Temple and Schur bounds for Ni₆ as an offset stack of two triangles

All 6 sites are Ni²⁺ (s = 1). H = Σ J Sᵢ·Sⱼ over 9 bonds (model values, cm⁻¹):
J = 16 on 1–2
J = 12 on 2–3, 3–4, 4–5, 5–6
J = −5 on 3–5
J = −4 on 2–4, 4–6
J = −3 on 1–3
Bound E(S), the lowest energy of total spin S, and find the ground state's spin.

Bounds are rounded outwards (lower ones down, upper ones up), and the squared elements w and the terms of Schur's sum are rounded up. Errors and differences come from the printed numbers.

With S(…) summing spins, H is H₀ = −3 S₁·S₃ + 12 S(1,3)·S₂ − 4 S₄·S₆ + 12 S(4,6)·S₅ plus V = 4 S₁·S₂ − 4 S₂·S₄ + 12 S₃·S₄ − 5 S₃·S₅. If S(1,3), S(1,2,3), S(4,6) and S(4,5,6) have spins a, b, c and d, H₀ has Kambe's levels ε = −7.5 a(a+1) + 6 b(b+1) − 8 c(c+1) + 6 d(d+1) − 10. Piece by piece,
  4 S₁·S₂ ≥ −4×1×(1 + 1) = −8
  −4 S₂·S₄ ≥ −4×1×1 = −4
  12 S₃·S₄ ≥ −12×1×(1 + 1) = −24
  −5 S₃·S₅ ≥ −5×1×1 = −5
So V ≥ −8 − 4 − 24 − 5 = −41.

By Weyl, a sector's nth level is at least its nth ε − 41; ρ is this bound for n = 2. Its first Kambe state has ⟨H⟩ = η ≥ E, where each bond of V adds J × projection factors × the dot product of the groups it joins. V's squared elements w to other states follow from 6j symbols, and only nonzero ones are listed. Temple gives E ≥ η − Σw/(ρ − η) if η < ρ. The Schur complement gives E ≥ L if L < ρ and Σ w/(ε − 41 − L) ≤ η − L.

S = 0, 15 multiplets: (a, b, c, d) = (2, 1, 2, 1) at ε = −79, (1, 1, 2, 1) at −49, (2, 1, 1, 1) at −47, (1, 0, 1, 0) at −41, …
  η = −79 + 4×(1/2)×(−3) − 4×(−1/2)×(3/4)×(−2) + 12×(3/4)×(3/4)×(−2) − 5×(3/4)×(−1/2)×(−2) = −105.25, and ρ = −90.
  To (1, 1, 2, 1) at −49: w = (4×4 + 3×12 + 2×5)²×5/192 < 100.2
  To (2, 1, 1, 1) at −47: w = (−2×4 − 3×12)²×5/192 < 50.42
  To (1, 0, 1, 0) at −41: w = 12²×25/108 < 33.34
  To (2, 2, 2, 2) at −31: w = (−2×4 − 12 − 2×5)²×27/320 < 75.94
  To (1, 1, 1, 1) at −17: w = 12²×25/576 = 6.25
  To (1, 2, 2, 2) at −1: w = (12 + 2×5)²×1/320 = 1.5125
  To (2, 2, 1, 2) at 1: w = (−2×4 − 12)²×1/320 = 1.25
  To (1, 2, 1, 2) at 31: w = 12²×1/8640 < 0.01667
  Temple: E ≥ −105.25 − 268.92917/15.25 ≥ −122.89, worse than Weyl's −120.
  Schur: L = −114.28 works, as 100.2/24.28 + 50.42/26.28 + 33.34/32.28 + 75.94/42.28 + 6.25/56.28 + 1.5125/72.28 + 1.25/74.28 + 0.01667/104.28 ≤ 4.127 + 1.919 + 1.033 + 1.797 + 0.112 + 0.021 + 0.017 + 0.001 = 9.027 ≤ 9.03.

S = 1, 36 multiplets: (a, b, c, d) = (2, 1, 2, 1) at ε = −79, (1, 0, 2, 1) at −61, (2, 1, 1, 0) at −59, (2, 1, 2, 2) at −55, …
  η = −79 + 4×(1/2)×(−3) − 4×(−1/2)×(3/4)×(−1) + 12×(3/4)×(3/4)×(−1) − 5×(3/4)×(−1/2)×(−1) = −95.125, and ρ = −102.
  To (1, 0, 2, 1) at −61: w = (3×12 + 2×5)²×5/144 < 73.473
  To (2, 1, 1, 0) at −59: w = (−2×4 − 3×12)²×5/144 < 67.223
  To (2, 1, 2, 2) at −55: w = (−2×4 − 3×12 − 6×5)²×3/256 < 64.172
  To (2, 2, 2, 1) at −55: w = (−6×4 − 3×12 − 2×5)²×3/256 < 57.422
  To (1, 1, 2, 1) at −49: w = (8×4 + 3×12 + 2×5)²×5/768 < 39.61
  To (2, 1, 1, 1) at −47: w = (−2×4 − 3×12)²×5/768 < 12.605
  To (2, 2, 2, 2) at −31: w = (−2×4 − 12 − 2×5)²×81/1280 < 56.954
  To (1, 0, 1, 1) at −29: w = 12²×25/432 < 8.3334
  To (1, 1, 1, 0) at −29: w = 12²×25/432 < 8.3334
  To (1, 1, 2, 2) at −25: w = (12 + 2×5)²×5/256 < 9.4532
  To (1, 2, 2, 1) at −25: w = (3×12 + 2×5)²×1/2304 < 0.91841
  To (2, 1, 1, 2) at −23: w = (−2×4 − 3×12)²×1/2304 < 0.84028
  To (2, 2, 1, 1) at −23: w = (−2×4 − 12)²×5/256 = 7.8125
  To (1, 1, 1, 1) at −17: w = 12²×25/2304 = 1.5625
  To (1, 2, 2, 2) at −1: w = (12 + 2×5)²×3/1280 < 1.1344
  To (2, 2, 1, 2) at 1: w = (−2×4 − 12)²×3/1280 = 0.9375
  To (1, 1, 1, 2) at 7: w = 12²×5/6912 < 0.10417
  To (1, 2, 1, 1) at 7: w = 12²×5/6912 < 0.10417
  To (1, 2, 1, 2) at 31: w = 12²×1/11520 = 0.0125
  Temple fails, as η ≥ ρ.
  Schur: L = −115.39 works, as 73.473/13.39 + 67.223/15.39 + 64.172/19.39 + 57.422/19.39 + 39.61/25.39 + 12.605/27.39 + 56.954/43.39 + 8.3334/45.39 + 8.3334/45.39 + 9.4532/49.39 + 0.91841/49.39 + 0.84028/51.39 + 7.8125/51.39 + 1.5625/57.39 + 1.1344/73.39 + 0.9375/75.39 + 0.10417/81.39 + 0.10417/81.39 + 0.0125/105.39 ≤ 5.4872 + 4.368 + 3.3096 + 2.9615 + 1.5601 + 0.4603 + 1.3127 + 0.1836 + 0.1836 + 0.1914 + 0.0186 + 0.0164 + 0.1521 + 0.0273 + 0.0155 + 0.0125 + 0.0013 + 0.0013 + 0.0002 = 20.2632 ≤ 20.265.

S = 2, 40 multiplets: (a, b, c, d) = (2, 1, 2, 1) at ε = −79, (2, 1, 2, 2) at −55, (2, 2, 2, 1) at −55, (1, 1, 2, 1) at −49, …
  η = −79 + 4×(1/2)×(−3) − 4×(−1/2)×(3/4) + 12×(3/4)×(3/4) − 5×(3/4)×(−1/2) = −74.875, and ρ = −96.
  To (2, 1, 2, 2) at −55: w = (−2×4 − 3×12 − 6×5)²×27/1280 < 115.6
  To (2, 2, 2, 1) at −55: w = (−6×4 − 3×12 − 2×5)²×27/1280 < 103.4
  To (1, 1, 2, 1) at −49: w = (8×4 − 3×12 − 2×5)²×5/768 < 1.277
  To (2, 1, 1, 1) at −47: w = (−2×4 − 3×12)²×5/768 < 12.61
  To (1, 0, 2, 2) at −37: w = (12 + 2×5)²×1/16 = 30.25
  To (2, 2, 1, 0) at −35: w = (−2×4 − 12)²×1/16 = 25
  To (2, 2, 2, 2) at −31: w = (−2×4 − 12 − 2×5)²×189/6400 < 26.58
  To (1, 1, 2, 2) at −25: w = (12 + 2×5)²×9/256 < 17.02
  To (1, 2, 2, 1) at −25: w = (3×12 + 2×5)²×1/1280 < 1.654
  To (2, 1, 1, 2) at −23: w = (−2×4 − 3×12)²×1/1280 = 1.5125
  To (2, 2, 1, 1) at −23: w = (−2×4 − 12)²×9/256 < 14.07
  To (1, 1, 1, 1) at −17: w = 12²×25/2304 = 1.5625
  To (1, 0, 1, 2) at −5: w = 12²×1/432 < 0.3334
  To (1, 2, 1, 0) at −5: w = 12²×1/432 < 0.3334
  To (1, 2, 2, 2) at −1: w = (12 + 2×5)²×7/6400 < 0.5294
  To (2, 2, 1, 2) at 1: w = (−2×4 − 12)²×7/6400 = 0.4375
  To (1, 1, 1, 2) at 7: w = 12²×1/768 = 0.1875
  To (1, 2, 1, 1) at 7: w = 12²×1/768 = 0.1875
  To (1, 2, 1, 2) at 31: w = 12²×7/172800 < 0.005834
  Temple fails, as η ≥ ρ.
  Schur: L = −104.69 works, as 115.6/8.69 + 103.4/8.69 + 1.277/14.69 + 12.61/16.69 + 30.25/26.69 + 25/28.69 + 26.58/32.69 + 17.02/38.69 + 1.654/38.69 + 1.5125/40.69 + 14.07/40.69 + 1.5625/46.69 + 0.3334/58.69 + 0.3334/58.69 + 0.5294/62.69 + 0.4375/64.69 + 0.1875/70.69 + 0.1875/70.69 + 0.005834/94.69 ≤ 13.303 + 11.899 + 0.087 + 0.756 + 1.134 + 0.872 + 0.814 + 0.44 + 0.043 + 0.038 + 0.346 + 0.034 + 0.006 + 0.006 + 0.009 + 0.007 + 0.003 + 0.003 + 0.001 = 29.801 ≤ 29.815.

S = 3, 29 multiplets: (a, b, c, d) = (2, 1, 2, 2) at ε = −55, (2, 2, 2, 1) at −55, (2, 2, 2, 2) at −31, (1, 1, 2, 2) at −25, …
  η = −55 + 4×(1/2)×(−3) − 4×(−1/2)×(5/12)×2 + 12×(3/4)×(5/12)×2 − 5×(3/4)×(1/6)×2 = −637/12, between −53.084 and −53.083. The lowest ε is degenerate, so Weyl's E ≥ −96 stands.

Diagonalization certifies −109.2983 ≤ E(0) ≤ −109.2982. Errors from that upper end, relative to η − E ≈ −105.25 + 109.2982 = 4.0482, with Schur and Ritz keeping the lowest Kambe states exactly:
  Weyl: ≥ −120 (264%)
  Temple: ≥ −122.89 (336%)
  1 state: ≥ −114.28 (123%), ≤ −105.25 (100%)
  2 states: ≥ −111.85 (63%), ≤ −107.12 (54%)
  3 states: ≥ −110.18 (22%), ≤ −108.16 (28%)
  5 states: ≥ −109.84 (13%), ≤ −108.43 (21%)
  9 states: ≥ −109.353 (1.4%), ≤ −109.203 (2.4%)
  14 states: ≥ −109.2985 (<0.01%), ≤ −109.2974 (0.020%)
Second-order perturbation theory, −105.25 − 100.2/30 − 50.42/32 − 33.34/38 − 75.94/48 − 6.25/62 − 1.5125/78 − 1.25/80 − 0.01667/110 ≈ −112.76, is too low by 86% of η − E.

For other spins Weyl gives E(4) ≥ −72 from (2, 2, 2, 2), E(5) ≥ −36 from (2, 2, 2, 3), E(6) ≥ 0 from (2, 3, 2, 3). That leaves S = 0 and 1 open. With every sector diagonalized, E(0) ≤ −109.2982 and any other spin has E ≥ −103.879, so 0 is lowest, by at least 5.4192 cm⁻¹.